Lower bounds from smaller clusters, for t μ⁺ p̄ K⁻

Four point charges move in continuous three-dimensional space, with H = Σ pᵢ²/2mᵢ + Σᵢ<ⱼ qᵢqⱼ/rᵢⱼ and ħ = 1. Particles 1 to 4 are t, p̄, K⁻, μ⁺, with charges +1, −1, −1, +1 and masses 26.58, 8.88, 4.672, 1 in muon masses, so that energies are in muonic hartree. Only Coulomb forces act, and nothing decays. E is the bottom of the spectrum, at zero total momentum. Labels such as 12 name groups of particles. Bound E by splitting H.

Bounds are rounded outwards (lower ones down, upper ones up). Gaps, and percentages of them, come from the printed numbers.

If H is split into pieces, E is at least the sum of their ground energies. An attraction −g/r with kinetic energy νk²/2, where the momentum k is conjugate to the separation, has the ground energy −g²/(2ν). An isolated pair has ν = 1/mᵢ + 1/mⱼ:
attracting pairs | g | ν | energy alone
12 | 1 | 1/26.58 + 1/8.88 | −3.328
13 | 1 | 1/26.58 + 1/4.672 | −1.987
24 | 1 | 1/8.88 + 1 | −0.4494
34 | 1 | 1/4.672 + 1 | −0.4118

Drop the repulsions (14, 23) and divide each particle's kinetic energy equally among its attractions. Rounded down, the pairs get ν₁₂ = 0.07511; ν₁₃ = 0.1258; ν₂₄ = 0.5563; ν₃₄ = 0.6070, so E ≥ −½[1/0.07511 + 1/0.1258 + 1/0.5563 + 1/0.6070] ≥ −12.354. Better, particle 1 gives all to 12; 2 gives all to 12; 3 gives all to 13; 4 gives 0.5 to 24 and 0.5 to 34. Then ν₁₂ = 0.1502; ν₁₃ = 0.2140; ν₂₄ = ν₃₄ = 0.5, and E ≥ −½[1/0.1502 + 1/0.2140 + 2 × 1/0.5] ≥ −7.666.

At zero total momentum p₁ can be eliminated, and any combination Σcₙpₙ with cⱼ − cᵢ = 1 (and c₁ = 0) is conjugate to the separation of i and j. A semidefinite program picks
k₁₂ = p₂ + 0.164p₃ + 0.345p₄, ν₁₂ = 0.148
k₁₃ = 0.063p₂ + p₃ + 0.287p₄, ν₁₃ = 0.238
k₂₄ = −0.043p₂ + 0.038p₃ + 0.957p₄, ν₂₄ = 0.58
k₃₄ = 0.011p₂ − 0.115p₃ + 0.885p₄, ν₃₄ = 0.595
To three decimals, Σνk² is 0.15p₂² + 0.251p₃² + 1.034p₄² + 0.075p₂·p₃ + 0.075p₂·p₄ + 0.074p₃·p₄, and twice the kinetic energy is 0.15p₂² + 0.252p₃² + 1.038p₄² + 0.075p₂·p₃ + 0.075p₂·p₄ + 0.075p₃·p₄. Unrounded, the latter minus the former is positive semidefinite. So E ≥ −½[1/0.148 + 1/0.238 + 1/0.58 + 1/0.595] ≥ −7.182.

A triple can also keep part of a repulsion. Each takes a positive part of the kinetic form, which fixes its three ν (rounded here, with their shares of the isolated values; the rest of each is spent in triples that lack that pair). Its energy is at least inf (hφ)/φ for its Hamiltonian h and any φ > 0 (Barta). Here log φ is a polynomial of 255 terms in compactified distances, and Bernstein expansions verify the infimum. With optimized shares:
123: potential −0.64/r₁₂ − 0.91/r₁₃ + 0.89/r₂₃, with ν₁₂ = 0.09544 (64%), ν₁₃ = 0.19285 (77%), ν₂₃ = 0.17475 (53%). Its pair 13 alone would have −2.147, and the triple is above −2.1652.
124: potential −0.36/r₁₂ − 0.85/r₂₄ + 0.83/r₁₄, with ν₁₂ = 0.05467 (36%), ν₂₄ = 0.30381 (27%), ν₁₄ = 0.11858 (11%). Its pair 24 alone would have −1.189, and the triple is above −1.1989.
134: potential −0.09/r₁₃ − 0.48/r₃₄ + 0.17/r₁₄, with ν₁₃ = 0.04549 (18%), ν₃₄ = 0.50626 (42%), ν₁₄ = 0.28133 (27%). Its pair 34 alone would have −0.2276, and the triple is above −0.2308.
234: potential −0.15/r₂₄ − 0.52/r₃₄ + 0.11/r₂₃, with ν₂₄ = 0.4742 (43%), ν₃₄ = 0.6024 (50%), ν₂₃ = 0.0077 (2.4%). Its pair 34 alone would have −0.2244, and the triple is above −0.2463.
So E ≥ −2.1652 − 1.1989 − 0.2308 − 0.2463 ≥ −3.842.

Alternatively, keep all six forces. At each distance R of its nuclei, a hydrogen molecule's electrons lie above the clamped curve W(R), which includes 1/R and is bounded below separately. Let −ε(s) be the resulting lower bound on the nuclear motion sk²/2 + W, so that ε(0) = 1.1746. Let 2 and 3 play the molecule's electrons, with an inverse mass of at least a = 0.1126, and keep only the relative motion of 1 and 4, whose inverse masses, rounded down, add up to ν = 1.03762. Scaling gives s = ν/a ≥ 9.2, and E ≥ −ε/a = −1.0118/0.1126 ≥ −8.986. Better, give a share θ of the whole potential to this molecule, with a = 0.1126, and the rest to a second, of opposite charges, in which 1 and 4 play the electrons, with inverse mass b = 0.03762. What is left lets the nuclei vibrate with s = (1.03762 − 2b)/a ≥ 8.5 and (0.3266 − 2a)/b ≥ 2.6. So E ≥ −1.0118θ²/a − 1.0118(1 − θ)²/b, whose maximum, near θ = 0.750, is at least −6.736. The value ε = 1.0118 isn't set by the well, but is all that is proved about W beyond R = 170.

From above, the separately calculated fragments 12 + 34 give E ≤ −3.739, which 200 correlated Gaussians don't improve. Relative to that energy:
pieces | E ≥ | gap | seconds
pairs, equal shares | −12.354 | 230% | –
pairs, tuned shares | −7.666 | 105% | –
pairs, mixed momenta | −7.182 | 92% | 0.03
triples | −3.842 | 2.8% | 120
one hydrogen molecule | −8.986 | 140% | –
two hydrogen molecules | −6.736 | 80% | –
Thus −3.842 ≤ E ≤ −3.739, from the row for triples. Triples close 97% of the gap that pairs leave.

The rest is uncertified. The triples' own trial energies add up to −3.808, so up to about 33% of their gap comes from bounding them, and the rest from the splitting. With the repulsions dropped, the best triples would give about −7.09. The last column is the loss, relative to |E|, of the best splitting without that triple and its copies.
triple | loss without it
123 | 45%
124 | 14%
134 | 1.3%
234 | 1.4%